Order of two Bloch levels at R in a tetragonal lattice with space group P4/mmm

A particle in the infinite continuum has H = −∇² + V, with

V = −0.1 C₁ − 0.05 C₂ + 0.05 C₃
C₁ = cos z
C₂ = cos 2z
C₃ = cos x cos 2z + cos y cos 2z

The coordinates are the phases bᵢ·r of the cell's reciprocal basis, so ∇² = ∂x² + ∂y² + 0.25∂z², with energies in units of ħ²b₁²/2m. Reciprocal vectors G = (h, j, l) have integer entries, and |G|² = h² + j² + 0.25l².

At Bloch vector k = (1/2, 0, 1/2), sector A is even under (x, y, z) → (x, −y, z), and odd under (−x, y, z) and (−x, y, −z). Sector B is even under (−x, y, z) and (x, −y, z), and odd under (x, y, −z). Bound their lowest levels, E_A and E_B, and Δ = E_B − E_A.

Bounds are rounded outwards (lower ones down, upper ones up). Percentages, and bounds on Δ for this V, come from the printed numbers.

Term by term, V ≥ v = −(0.1×1 + 0.05×1 + 0.05×2) = −0.25.

Sector A has symmetrized waves of kinetic energy 0.3125, 0.8125, 1.3125, …, of which twelve are needed.

function | kinetic energy t | mean square
f₁ = sin(x/2) cos(z/2) | 0.3125 | 1/4
f₂ = sin(x/2) cos(3z/2) | 0.8125 | 1/4
f₃ = sin(x/2) cos y cos(z/2) | 1.3125 | 1/8
f₄ = sin(x/2) cos y cos(3z/2) | 1.8125 | 1/8
f₅ = sin(x/2) cos(5z/2) | 1.8125 | 1/4
f₆ = sin(3x/2) cos(z/2) | 2.3125 | 1/4
f₇ = sin(3x/2) cos(3z/2) | 2.8125 | 1/4
f₈ = sin(x/2) cos y cos(5z/2) | 2.8125 | 1/8
f₉ = sin(x/2) cos(7z/2) | 3.3125 | 1/4
f₁₀ = sin(3x/2) cos(5z/2) | 3.8125 | 1/4
f₁₁ = sin(x/2) cos y cos(7z/2) | 4.3125 | 1/8
f₁₂ = sin(3x/2) cos(7z/2) | 5.3125 | 1/4

C₁f₁ = (1/2) f₁ + (1/2) f₂
C₂f₁ = (1/2) f₂ + (1/2) f₅
C₃f₁ = −(1/4) f₂ + (1/2) f₄ − (1/4) f₅ + (1/4) f₇ + (1/2) f₈ + (1/4) f₁₀
Vf₁ = −0.05 f₁ − 0.0875 f₂ + 0.025 f₄ − 0.0375 f₅ + 0.0125 f₇ + 0.025 f₈ + 0.0125 f₁₀
C₁f₂ = (1/2) f₁ + (1/2) f₅
C₂f₂ = (1/2) f₁ + (1/2) f₉
C₃f₂ = −(1/4) f₁ + (1/2) f₃ + (1/4) f₆ − (1/4) f₉ + (1/2) f₁₁ + (1/4) f₁₂
Vf₂ = −0.0875 f₁ + 0.025 f₃ − 0.05 f₅ + 0.0125 f₆ − 0.0375 f₉ + 0.025 f₁₁ + 0.0125 f₁₂

So f₁ has energy θ = 0.3125 − 0.05 = 0.2625, and squared couplings (after normalization) w₂ = 0.0875² = 49/6400, w₄ = 0.025²/2 = 0.0003125, w₅ = 0.0375² = 9/6400, w₇ = 0.0125² = 1/6400, w₈ = 0.025²/2 = 0.0003125 and w₁₀ = 0.0125² = 1/6400. Orthogonal to f₁ and f₂, H ≥ t + v ≥ 1.3125 − 0.25 = 1.0625. So E = 0.2468 is a lower bound if the Schur complement of H − E on f₁ and f₂ is nonnegative. Each other function lowers that by at most the product of its couplings over t + v − E, which leaves 1/4 × [[a, b], [b, c]], with
a = 0.0157 − (11/6400)/1.3157 − (3/6400)/2.3157 − (1/6400)/3.3157 ≥ 0.01414
c = 0.5657 − 0.0003125/0.8157 − 0.0025/1.3157 − (1/6400)/1.8157 − (9/6400)/2.8157 − 0.0003125/3.8157 − (1/6400)/4.8157 ≥ 0.56271
|b| = |−0.0875 − 0.001875/1.3157| ≤ 0.08893
As a > 0 and ac ≥ b², E_A ≥ 0.2468. From above, f₁ + u f₂ has energy (0.2625 − 0.175 u + 0.8125 u²)/(1 + u²), and u = 0.16 gives E_A ≤ 0.2490.

Sector B starts at t = 0.3125, 0.8125, 1.3125, …, of which twelve are needed.

function | t | mean square
g₁ = cos(x/2) sin(z/2) | 0.3125 | 1/4
g₂ = cos(x/2) sin(3z/2) | 0.8125 | 1/4
g₃ = cos(x/2) cos y sin(z/2) | 1.3125 | 1/8
g₄ = cos(x/2) cos y sin(3z/2) | 1.8125 | 1/8
g₅ = cos(x/2) sin(5z/2) | 1.8125 | 1/4
g₆ = cos(3x/2) sin(z/2) | 2.3125 | 1/4
g₇ = cos(3x/2) sin(3z/2) | 2.8125 | 1/4
g₈ = cos(x/2) cos y sin(5z/2) | 2.8125 | 1/8
g₉ = cos(x/2) sin(7z/2) | 3.3125 | 1/4
g₁₀ = cos(3x/2) sin(5z/2) | 3.8125 | 1/4
g₁₁ = cos(x/2) cos y sin(7z/2) | 4.3125 | 1/8
g₁₂ = cos(3x/2) sin(7z/2) | 5.3125 | 1/4

C₁g₁ = −(1/2) g₁ + (1/2) g₂
C₂g₁ = −(1/2) g₂ + (1/2) g₅
C₃g₁ = −(1/4) g₂ − (1/2) g₄ + (1/4) g₅ − (1/4) g₇ + (1/2) g₈ + (1/4) g₁₀
Vg₁ = 0.05 g₁ − 0.0375 g₂ − 0.025 g₄ − 0.0125 g₅ − 0.0125 g₇ + 0.025 g₈ + 0.0125 g₁₀
C₁g₂ = (1/2) g₁ + (1/2) g₅
C₂g₂ = −(1/2) g₁ + (1/2) g₉
C₃g₂ = −(1/4) g₁ − (1/2) g₃ − (1/4) g₆ + (1/4) g₉ + (1/2) g₁₁ + (1/4) g₁₂
Vg₂ = −0.0375 g₁ − 0.025 g₃ − 0.05 g₅ − 0.0125 g₆ − 0.0125 g₉ + 0.025 g₁₁ + 0.0125 g₁₂

Here θ = 0.3125 + 0.05 = 0.3625, and w₂ = 0.0375² = 9/6400, w₄ = 0.025²/2 = 0.0003125, w₅ = 0.0125² = 1/6400, w₇ = 0.0125² = 1/6400, w₈ = 0.025²/2 = 0.0003125 and w₁₀ = 0.0125² = 1/6400. Keeping g₁ and g₂, with E = 0.3586 below 1.3125 − 0.25:
a = 0.0039 − (3/6400)/1.2039 − (3/6400)/2.2039 − (1/6400)/3.2039 ≥ 0.00324
c = 0.4539 − 0.0003125/0.7039 − 0.0025/1.2039 − (1/6400)/1.7039 − (1/6400)/2.7039 − 0.0003125/3.7039 − (1/6400)/4.7039 ≥ 0.45111
|b| = |−0.0375 − 0.000625/1.2039| ≤ 0.03802
As a > 0 and ac ≥ b², E_B ≥ 0.3586. From above, g₁ + u g₂ has energy (0.3625 − 0.075 u + 0.8125 u²)/(1 + u²), and u = 0.083 gives E_B ≤ 0.3594.

So far 0.1096 ≤ Δ ≤ 0.1126, which already puts A lower. Now let P project on a sector's n functions of least kinetic energy, listed above or not. Ritz's upper bound ignores the rest. Schur's lower bound keeps the couplings to them, but lowers V to −0.25 among them. Aronszajn's lowers W = V + 0.25 ≥ 0 to WP(PWP)⁻¹PW, and also bounds the second level, which Temple's inequality needs.

sector | n | Ritz (upper) | Schur | Aronszajn | Temple | (upper − best lower)/splitting | time
A | 1 | 0.263 | 0.237 | 0.240 | 0.234 | 21% | 4 ms
A | 3 | 0.2490 | 0.2468 | 0.2469 | 0.2437 | 1.9% | 5 ms
A | 8 | 0.247230 | 0.247156 | 0.247157 | 0.246820 | 0.065% | 4 ms
A | 18 | 0.24716197 | 0.24716179 | 0.24716179 | 0.24716014 | 0.00016% | 5 ms
B | 1 | 0.3625 | 0.3550 | 0.3552 | 0.3506 | 6.5% | 4 ms
B | 3 | 0.35940 | 0.35864 | 0.35864 | 0.35671 | 0.68% | 4 ms
B | 8 | 0.358809 | 0.358760 | 0.358760 | 0.358468 | 0.044% | 6 ms
B | 18 | 0.35876402 | 0.35876397 | 0.35876397 | 0.35876339 | 4.5×10⁻⁵% | 6 ms

Hence 0.11160200 ≤ Δ ≤ 0.11160223, and A is lower. Among all the levels at this k (uncertified), E_A is band 1 and E_B is band 3.

First-order perturbation theory gives Δ = 0.1. Second order gives 0.2625 − (49/6400)/0.5 − (11/6400)/1.5 − (3/6400)/2.5 − (1/6400)/3.5 ≈ 0.24581 for A, which is provably too low, by about 1.2% of |Δ|. For B it gives 0.3625 − (9/6400)/0.5 − (3/6400)/1.5 − (3/6400)/2.5 − (1/6400)/3.5 ≈ 0.35914, which is provably too high, by about 0.34% of |Δ|.

With λV in place of V, the two unrounded second-order sums predict Δ ≈ 0.1 λ + 0.01333 λ².

λ | predicted | certified Δ
−1 | −0.0867 | [−0.0857, −0.0856]
0.25 | 0.0258 | [0.0258, 0.0259]
0.5 | 0.0533 | [0.0531, 0.0532]
1 | 0.113 | [0.111, 0.112]
2 | 0.253 | [0.238, 0.239]
4 | 0.613 | [0.500, 0.501]